Quenched free energy of a disordered Blume–Capel chain

An infinite chain has spins σ = 0, ±1. A step adds a spin, with weight x^(1 + σσ′) for its bond, times u if it is ±1 or v if it is 0. Steps are independently of type A with (u, v) = (1, 5) or B with (u, v) = (5, 1), with probabilities 3/4 and 1/4, and x = 4 throughout. Bound γ = lim ⟨ln Z⟩/N = −βf per step.

Bounds are rounded outwards (lower ones down, upper ones up), as are the least and greatest ratios below. Gaps come from the printed numbers.

The state is the last spin, ±1 or 0. From the old state (row) to the new (column), the transfer matrices are A = [17 20; 8 20] and B = [85 4; 40 4].

By Jensen, averaging Z itself bounds γ from above: (3/4)A + (1/4)B = [34 16; 16 16] has the characteristic polynomial λ² − 50λ + 288 and top eigenvalue 25 + √337 ≈ 43.3576, so γ ≤ 3.7695. Multiplying each type's matrix by some c > 0 only adds ⟨ln c⟩ to γ, but can improve this annealed bound (Morita). Annealing shifts the types' frequencies to 0.518 and 0.482, and c = (5, 2) counters that. It gives [425 308; 200 308]/4, with eigenvalue (733 + √260089)/8 ≈ 155.3737, and subtracting (3/4) ln 5 + (1/4) ln 2 leaves γ ≤ 3.6655. Such weights on runs of 2, 3 and 4 steps give 3.664921, 3.6649072 and 3.6649069. From below, ln Z is convex in the entries' logarithms, so each entry may be replaced by its geometric mean: [25.42093 13.37481; 11.96279 13.37481] has eigenvalue 33.4078, and γ ≥ 3.5087.

End the product of matrices with the column e = (3, 2), which doesn't change γ. A step M after the k steps W multiplies Z by a weighted mean of the ratios of WMe's components to We's, whatever came earlier. So the mean logarithms of the least and greatest ratio bound γ.
k = 0: Ae = (91, 64): 91/3 to 32; Be = (263, 128): 64 to 263/3. So (3/4) ln(91/3) + (1/4) ln 64 ≤ γ ≤ (3/4) ln 32 + (1/4) ln(263/3), or 3.598 ≤ γ ≤ 3.718.
k = 1: AAe = (2827, 2008): 2827/91 to 251/8; ABe = (7031, 4664): 583/8 to 7031/91; BAe = (7991, 3896): 30.384 to 487/16; BBe = (22867, 11032): 1379/16 to 86.947. The unrounded ratios give (9/16) ln(2827/91) + (3/16) ln(583/8) + (3/16) ln(7991/263) + (1/16) ln(1379/16) ≤ γ ≤ (9/16) ln(251/8) + (3/16) ln(7031/91) + (3/16) ln(487/16) + (1/16) ln(22867/263), or 3.655 ≤ γ ≤ 3.674.
k = 2: AAAe = (88219, 62776): 31.205 to 31.263; AABe = (212807, 149528): 74.466 to 75.277; ABAe = (213767, 141848): 30.403 to 30.414; ABBe = (609379, 403576): 86.530 to 86.671; BAAe = (248327, 121112): 31.075 to 31.087; BABe = (616291, 299896): 76.975 to 77.124; BBAe = (694819, 335224): 30.385 to 30.387; BBBe = (1987823, 958808): 86.911 to 86.930. The unrounded ratios give 3.6635 ≤ γ ≤ 3.6662.
k = 3: AAAAe = (2755243, 1961272): 31.231 to 31.243; AAABe = (6608279, 4693016): 74.758 to 74.908; AABAe = (6470999, 4547096): 30.407 to 30.410; AABBe = (18430963, 12946552): 86.582 to 86.609; ABAAe = (6643799, 4408856): 31.079 to 31.082; ABABe = (16474867, 10928248): 77.041 to 77.070; ABBAe = (18516403, 12263032): 30.385 to 30.386; ABBBe = (52969151, 35078744): 86.919 to 86.924; BAAAe = (7749719, 3779864): 31.207 to 31.210; BAABe = (18686707, 9110392): 75.222 to 75.251; BABAe = (18737587, 9118072): 30.403 to 30.405; BABBe = (53411519, 25989464): 86.661 to 86.667; BBAAe = (21592243, 10417528): 31.076 to 31.077; BBABe = (53584319, 25851224): 77.116 to 77.120; BBBAe = (60400511, 29133656): 30.385 to 30.386; BBBBe = (172800187, 83348152): 86.928 to 86.930. The unrounded ratios give 3.66470 ≤ γ ≤ 3.66509.

Gaps are relative to the plain annealed bound's excess over the last row's midpoint, 0.105.
k | sequences | γ ≥ | γ ≤ | gap | time
3 | 16 | 3.66470 | 3.66509 | 0.37% | <0.01 s
4 | 32 | 3.664877 | 3.664933 | 0.053% | <0.01 s
5 | 64 | 3.6649025 | 3.6649107 | 0.0078% | <0.01 s
6 | 128 | 3.6649061 | 3.6649074 | 0.0012% | <0.01 s
7 | 256 | 3.66490672 | 3.66490690 | 0.00017% | <0.01 s

The periodic chain AABA grows at 3.6520 per step, below γ. Long pure stretches, with eigenvalues (37 + √649)/2 and (89 + √7201)/2, give 3.6975, above γ.